The monomer–dimer gas on the prismatic pentagonal lattice with two types of bond

The infinite prismatic pentagonal lattice has sites A, B and C in each cell (r₁,r₂). With a bare letter meaning cell 0, the bonds of type 1 are the translates of A–B, A–B(−1,0), A–C(0,−1) and B–C; those of type 2 are the translates of C–C(1,0). Dimers cover bonds, no two sharing a site, with activity z on type 1 and 2z on type 2, where z = 1/2. Bound the pressure p = lim (ln Z)/N per site.

Bounds are rounded outwards (lower ones down, upper ones up). Gaps and percentages come from the printed numbers.

By Heilmann–Lieb the matching polynomial's roots are real, with squares x ≤ 4×5 = 20, as a path continues along bonds of total weight at most 5. So p is the mean of g(x) = ½ ln(1 + (1/2)x), whose derivatives alternate in sign. By Godsil, ⟨xᵏ⟩ counts closed walks of length 2k on the tree of self-avoiding paths, each outward step weighted by its activity over z.

From A or B, the paths of 1, 2, … steps weigh 3, 9, 32, 102, 284, and the closed walks of 2, 4, … steps 3, 3² + 2×2 + 5 = 18, 3³ + 2×3×9 + 2×2² + 5² + 32 = 146, then 1400 and 14720.
From C, the paths of 1, 2, … steps weigh 6, 20, 56, 156, 452, and the closed walks of 2, 4, … steps 6, 6² + 2×2 + 2×2×4 = 56, 6³ + 2×6×20 + 2×2² + 2×2×4² + 56 = 584, then 6412 and 72552.
With two rings of 5 bonds per cell, of total weight 4, the mean first departs from that on the tree of all non-reversing paths at k = 5: 102032/3 − 10×4/3 = 101992/3.

For k = 0, 1, …, the moments mₖ = ⟨xᵏ⟩ begin 1, 4, 92/3, 292, 9212/3, 101992/3, 1163540/3, 13532608/3. The means of (20 − x)xᵏ begin 16, 148/3, 964/3, 8308/3, 27416, 292100.

A Gauss, Radau or Lobatto rule replaces the spectrum by a few weighted nodes with the same moments up to order K, fixing none, one or both ends of x's range as nodes. The others are the roots of a polynomial that is orthogonal under the weight which vanishes at those ends. The rule integrates a Hermite interpolant of g, whose remainder has one sign, so rules with a node at 0 give lower bounds and the others upper bounds.
K = 1: Lobatto gives (4/5) g(0) + (1/5) g(20), so p ≥ 0.239.
   Gauss gives g(4), so p ≤ 0.550.
K = 2: Radau gives (11/23) g(0) + (12/23) g(23/3), so p ≥ 0.411.
   Radau gives (192/203) g(37/12) + (11/203) g(20) ≈ 0.4411 + 0.0650, so p ≤ 0.507.
K = 3: Lobatto gives 0.4213 g(0) + 0.5616 g(241/37) + (128/7485) g(20) ≈ 0 + 0.4067 + 0.0205, so p ≥ 0.427.
   Gauss, from the roots of 33x² − 381x + 512, gives 0.7100 g(1.553) + 0.2900 g(9.993) ≈ 0.204 + 0.260, so p ≤ 0.464.
K = 4: Radau, from the roots of 8x² − 117x + 313, gives (271/939) g(0) + 0.5144 g(3.525) + 0.1970 g(11.10) ≈ 0 + 0.261 + 0.185, so p ≥ 0.446.
   Radau, from the roots of 1523x² − 16007x + 18768, gives 0.66698 g(1.3445) + 0.3283 g(9.166) + 0.004695 g(20) ≈ 0.1715 + 0.2823 + 0.0056, so p ≤ 0.460.
K = 5: Lobatto, from the roots of 18768x² − 260237x + 641513, gives 0.2694 g(0) + 0.5096 g(3.207) + 0.21985 g(10.659) + 0.001116 g(20) ≈ 0 + 0.2438 + 0.2028 + 0.0013, so p ≥ 0.4479.
   Gauss, from the roots of 4336x³ − 76119x² + 316331x − 197120, gives 0.49285 g(0.75411) + 0.3521 g(5.194) + 0.15504 g(11.607) ≈ 0.07884 + 0.22536 + 0.14864, so p ≤ 0.4529.
K = 6: Radau, from the roots of 49280x³ − 1034448x² + 6071677x − 8865433, gives 0.215673 g(0) + 0.434160 g(2.1954) + 0.223392 g(6.8725) + 0.126775 g(11.923) ≈ 0 + 0.1608 + 0.1664 + 0.1230, so p ≥ 0.4502.
   Radau, from the roots of 2592475x³ − 43496427x² + 167957168x − 93028907, gives 0.46222 g(0.66333) + 0.366496 g(4.7675) + 0.170999 g(11.347) + 0.000289381 g(20) ≈ 0.06620 + 0.22338 + 0.16229 + 0.00035, so p ≤ 0.4523.

Gaps are relative to the last row's midpoint, p ≈ 0.451, and some odd K are skipped.
K | p ≥ | p ≤ | gap/p
6 | 0.4502 | 0.4523 | 0.47%
7 | 0.45046 | 0.45128 | 0.18%
8 | 0.45084 | 0.45118 | 0.075%
10 | 0.450953 | 0.451013 | 0.013%
12 | 0.450972 | 0.450984 | 0.0027%
14 | 0.4509755 | 0.4509777 | 0.00049%
These rules and 14 exact moments took 0.1 s. The Mayer series begins 1 − 23/12 + 73/12 − 2303/96 ≈ −18.82, with growing terms. Over a range of z, K = 8 gives:
z | p ≥ | p ≤
1/8 | 0.179743 | 0.179745
1/4 | 0.294314 | 0.294338
1/2 | 0.45084 | 0.45118
1 | 0.6476 | 0.6500
2 | 0.8777 | 0.8878
5 | 1.217 | 1.254

The covered share of the sites is ρ = ⟨zx/(1 + zx)⟩. Its derivatives in x alternate too, and the rules without the top node are Padé approximants. These are the first few.
ρ ≤ 4z/(1 + 4z) ≤ 0.6667
ρ ≥ 12z/(3 + 23z) ≥ 0.4137
ρ ≤ (132z + 512z²)/(33 + 381z + 512z²) ≤ 0.5520
ρ ≥ (96z + 668z²)/(24 + 351z + 939z²) ≥ 0.4951
ρ ≤ (52032z + 514516z² + 591360z³)/(13008 + 228357z + 948993z² + 591360z³) ≤ 0.5215
K = 14 gives 0.512799 ≤ ρ ≤ 0.512823. The Bethe approximation, which ignores rings, gives p ≈ 0.45109, and that lies 0.025% of p above the upper bound.